Temple and Lehmann bounds for a harmonic trap with a Gaussian dimple in the d wave

In the continuum in three dimensions, H = −½∇² + V(r) (ħ = 1, unit mass), with V(r) = r²/2 − e^(−0.5r²). Bound the lowest level E with ℓ = 2, using N-term polynomials in r times r³ e^(−2r) or in r² times r³ e^(−0.5r²) as reduced radial functions. Errors are relative to the kinetic energy.

Bounds are rounded outwards (lower ones down, upper ones up), and Temple's parameter ρ is rounded down. Errors and the gap come from the printed numbers.

Temple's bound, E ≥ ⟨H⟩ − σ²/(ρ − ⟨H⟩) with σ² = ⟨H²⟩ − ⟨H⟩², follows from (H − E)(H − ρ) ≥ 0. It needs a ρ above ⟨H⟩ and no higher than the rest of this sector's spectrum. Interval arithmetic shows V + 3/r² ≥ 27.8268 + 0.063072/sinh²(0.15r) − 28.3476375 sech²(0.15r). That Pöschl–Teller potential, a constant plus ½[α²s(s − 1)/sinh²(αr) − α²b(b + 1) sech²(αr)] with α = 0.15, s = 2.92 and b = 49.7, adds ½[−α²(b − s − 2n)²] to that constant for n nodes. It therefore has its second level at 27.8268 + ½[−(0.15·44.78)²] ≈ 5.268, so take ρ = 5.2. For reference, node counting gives 3.24474727 < E < 3.24474728, with a kinetic energy near 1.90. The tables give the N-term Ritz upper bound, that state's variance and Temple bound, and Lehmann's lower bound. Brackets give errors from the middle of the node count's interval.

For u = r³ e^(−2r), Hu/u = 6/r − 2 + 0.5r² − e^(−0.5r²). ⟨1/r⟩ = 2/3 ≈ 0.666667, ⟨r²⟩ = 7/2 = 3.5 and ⟨e^(−0.5r²)⟩ ≈ 0.291550, so ⟨H⟩ ≈ 3.45845. The square is 36/r² − 24/r + 4 + 6r − 2r² + 0.25r⁴ − 12e^(−0.5r²)/r + 4e^(−0.5r²) − r²e^(−0.5r²) + e^(−r²), so ⟨H²⟩ ≈ 19.2000 − 16.0000 + 4.0000 + 10.5000 − 7.0000 + 4.9219 − 3.0834 + 1.1662 − 0.5388 + 0.1344 ≈ 13.3003 and σ² ≈ 1.3394. Temple subtracts 1.3394/1.7415 ≈ 0.7691.
With u normalized and ru added, the matrices of 1, H and H² are S ≈ [[1, 1.75], [1.75, 3.5]], H ≈ [[3.45845, 6.06198], [6.06198, 13.305]] and G ≈ [[13.3003, 22.5491], [22.5491, 57.1506]]. From the unrounded entries, Ritz's equation is λ² − 9.58308λ + 21.1815 ≈ 0. Lehmann's bound, the best Temple bound in the span, is the root below ρ of det(G − ρH − λ(H − ρS)), here λ² − 15.0934λ + 34.2739 ≈ 0.
N | Ritz | its σ² | its Temple bound | Lehmann
1 | 3.46 (11%) | 1.34 | 2.68 (30%) | 2.68 (30%)
2 | 3.46 (11%) | 1.35 | 2.68 (30%) | 2.78 (24%)
3 | 3.289 (2.3%) | 0.316 | 3.12 (6.6%) | 3.179 (3.5%)
4 | 3.2579 (0.69%) | 0.200 | 3.154 (4.8%) | 3.202 (2.2%)
6 | 3.2468 (0.11%) | 0.0323 | 3.230 (0.78%) | 3.2387 (0.32%)
8 | 3.24528 (0.028%) | 0.0133 | 3.2384 (0.33%) | 3.2418 (0.16%)
At N = 8 (2.4 s), the Ritz state's innermost 1% of probability carries 51% of σ², and its outermost 1% carries 35%.

For u = r³ e^(−0.5r²), Hu/u = 3.5 − e^(−0.5r²). ⟨e^(−0.5r²)⟩ = 8√6/81 ≈ 0.2419249, so ⟨H⟩ ≈ 3.2580751. The square is 12.25 − 7e^(−0.5r²) + e^(−r²), so ⟨H²⟩ ≈ 12.250000 − 1.693474 + 0.088388 ≈ 10.64491 and σ² ≈ 0.02986. Temple subtracts 0.02986/1.942 ≈ 0.01538.
Adding r²u gives S ≈ [[1, 3.5], [3.5, 15.75]], H ≈ [[3.25808, 11.6855], [11.6855, 60.4315]] and G ≈ [[10.6449, 39.6427], [39.6427, 245.56]]. From the unrounded entries, Ritz's equation is λ² − 8.556471λ + 17.23981 ≈ 0. Lehmann's is λ² − 8.858174λ + 18.20930 ≈ 0.
N | Ritz | its σ² | its Temple bound | Lehmann
1 | 3.258076 (0.70%) | 0.02986068 | 3.2426 (0.11%) | 3.2426 (0.11%)
2 | 3.24698 (0.12%) | 0.00956 | 3.2420 (0.14%) | 3.2427 (0.11%)
3 | 3.245137 (0.021%) | 0.00246 | 3.24387 (0.046%) | 3.24396 (0.041%)
4 | 3.244817 (0.0037%) | 0.000578 | 3.24452 (0.012%) | 3.24452 (0.012%)
6 | 3.2447497 (0.00013%) | 0.0000294 | 3.244734 (0.00070%) | 3.244734 (0.00070%)
8 | 3.244747374 (5.2×10⁻⁶%) | 1.58×10⁻⁶ | 3.24474656 (0.000038%) | 3.24474656 (0.000038%)
At N = 8 (90 ms), the Ritz state's innermost 1% of probability carries 20% of σ², and its outermost 1% carries 36%. The node count's ρ = 5.29 would take Lehmann's bound to 3.24474660 (0.000036%).

With ρ = 5.2, the tables give at best 3.24474656 ≤ E ≤ 3.244747374, a gap of 0.000043%.